Boundary terms in a cluster bound for the spinless model with two repulsions on the anisotropic triangular lattice at n = 1/6

Spinless fermions move on an infinite two-dimensional lattice. The bond vectors, in the lattice basis, are of four types:
  α (sides): (1,0), (0,1), with t = 1, V = 2
  β (one diagonal): (1,1), with t = 0.8, V = 1.6
  γ (farther pairs): (1,−1), with t = 0, V = 1
  δ (farther pairs): (2,1), (1,2), with t = 0, V = 1
Each site has twelve bonds.

  H = Σ_bonds [−t T_ij + V n_i n_j],

with T_ij = c†_i c_j + h.c. and n_i = c†_i c_i. There are n = 1/6 fermions per site, and e is the ground-state energy per site.

Take the cluster 00 01 10 11 12 21 22, with sites numbered 1 to 7 in that order. Sites are named by position, so 10 is the site at (1,0). Which equalities between the means of equivalent operators raise its lower bound on e most, starting from equal weights?

Bounds are rounded outwards (lower ones down, upper ones up). Gaps and percentages come from the printed numbers.

Averaging a ground state over the lattice's symmetries keeps its energy and gives equivalent terms equal means. So if a cluster operator h has the same total coefficient, for each type of term, as one cell of H − μ Σ n_i, then e − (1/6)μ = ⟨h⟩, which is at least the lowest level λ of h over all sectors of particle number. Each bound has its own best μ, and a cluster's means refer to a mixture of the lowest states of h with the right density. The cluster has the bonds α 12 13 24 34 45 46 57 67, β 14 25 36 47, γ 23 56, δ 15 16 27 37. Equal weights give
  h = −0.25(T_12 + T_13 + T_24 + T_34 + T_45 + T_46 + T_57 + T_67) − 0.2(T_14 + T_25 + T_36 + T_47) + 0.5(n_1 n_2 + n_1 n_3 + n_1 n_5 + n_1 n_6 + n_2 n_3 + n_2 n_4 + n_2 n_7 + n_3 n_4 + n_3 n_7 + n_4 n_5 + n_4 n_6 + n_5 n_6 + n_5 n_7 + n_6 n_7) + 0.4(n_1 n_4 + n_2 n_5 + n_3 n_6 + n_4 n_7) − μ[(1/7)(n_1 + n_2 + n_3 + n_4 + n_5 + n_6 + n_7)],
and e ≥ −0.8409 at μ ≈ 0.42. The largest sector has 35 states. Some of the means that should agree are (uncertified)
  T_12 0.286, T_24 0.373;
  T_14 0.375, T_25 0.201;
  n_1 0.171, n_2 0.131, n_4 0.302.

Upper bounds come from trial states. Uncorrelated sites, filled at random, have energy 43/180. A Hartree–Fock state with about equal densities on all sites gives e ≤ −0.5312. Separate strips holding 3/4 of the bonds, in matrix-product states of bond dimension 50, give e ≤ −0.4795. A gap is the distance from a lower bound to −0.5312, relative to the energy 43/180 + 0.5312 ≈ 0.7701 gained over the uncorrelated sites.

If operators F and G are equivalent in the lattice, a multiple of F − G may be added to h, and the best one forces ⟨F⟩ = ⟨G⟩. Below, operators are averaged over the permutations generated by (2 3)(5 6) and (1 7)(2 5)(3 6). For the five types of operator whose means disagree most, among simple ones on up to three orbitals, imposing just the most violated relation gives
  T_14 − T_25, with mean 0.174: e ≥ −0.8268;
  n_4 − n_2, with mean 0.171: e ≥ −0.8060;
  T_24 − T_12, with mean 0.087: e ≥ −0.8284;
  n_1 T_45 − n_2 T_57, with mean 0.010: e ≥ −0.8385;
  n_2 T_15 − n_4 T_15, with mean 0.010: e ≥ −0.8359.
Each step below makes such trials and keeps the best, reoptimizing all coefficients. An arrow is a translation, and ~ another symmetry.
step | F | G | their sites | ⟨F⟩, ⟨G⟩ before | both after | lower bound | its rise as a share of the starting gap
1 | n_4 | n_2 | 11 → 01 | 0.302, 0.131 | 0.174 | −0.8060 | 11%
2 | n_2 T_47 | n_1 T_25 | 01 11 22 ~ 00 01 12 | 0.011, 0.006 | 0.009 | −0.8047 | 0.4%
3 | n_4 | n_1 | 11 → 00 | 0.172, 0.154 | 0.167 | −0.8046 | 0.03%
4 | T_14 | T_25 | 00 11 → 01 12 | 0.283, 0.272 | 0.284 | −0.8042 | 0.1%

Step 2 brings in operators that h did not contain. Rounded to three decimals, the final certificate, at μ = 0.014, adds to h
  0.302(n_4 − n_2) + 0.278(n_2 T_47 − n_1 T_25) + 0.088(n_4 − n_1) + 0.066(T_14 − T_25).
With 0, 1, 2, … fermions the lowest levels are about 0.00, −0.807, −0.807, −0.33, 0.86, 2.75, 5.21, 8.59. The proved minimum gives e ≥ −0.8067 + 0.014 × 1/6 ≥ −0.8044. A separate certificate, not shown, has less rounded coefficients, and its own minimum over all particle numbers gives −0.8042.

Optimizing the weights of H's terms imposes 6 relations and gives −0.8038. Whole families add next to nothing to that. The trials were of n_k T_ij and n_k n_i n_j, alone and in combination.

The gap 0.2726 of the best bound splits among the terms of H by the difference of their uncertified means:
term | coefficient per site | mean in the bound | in the best trial state | part of the gap
T_ij on α bonds | −2 | 0.31091 | 0.24535 | 0.1311
n_i n_j on α bonds | 4 | 0.00213 | 0.01273 | 0.0424
T_ij on β bonds | −0.8 | 0.28479 | 0.23511 | 0.0397
n_i n_j on β bonds | 1.6 | 0.00525 | 0.01396 | 0.0139
n_i n_j on γ bonds | 1 | 0.00407 | 0.02403 | 0.0200
n_i n_j on δ bonds | 2 | 0.01245 | 0.02513 | 0.0254
These approximate parts add up to 0.2725.

Result: −0.8038 ≤ e ≤ −0.5312, a gap of 35%. The lower bound comes from optimizing the weights of H's terms, by a separate certificate that is not shown.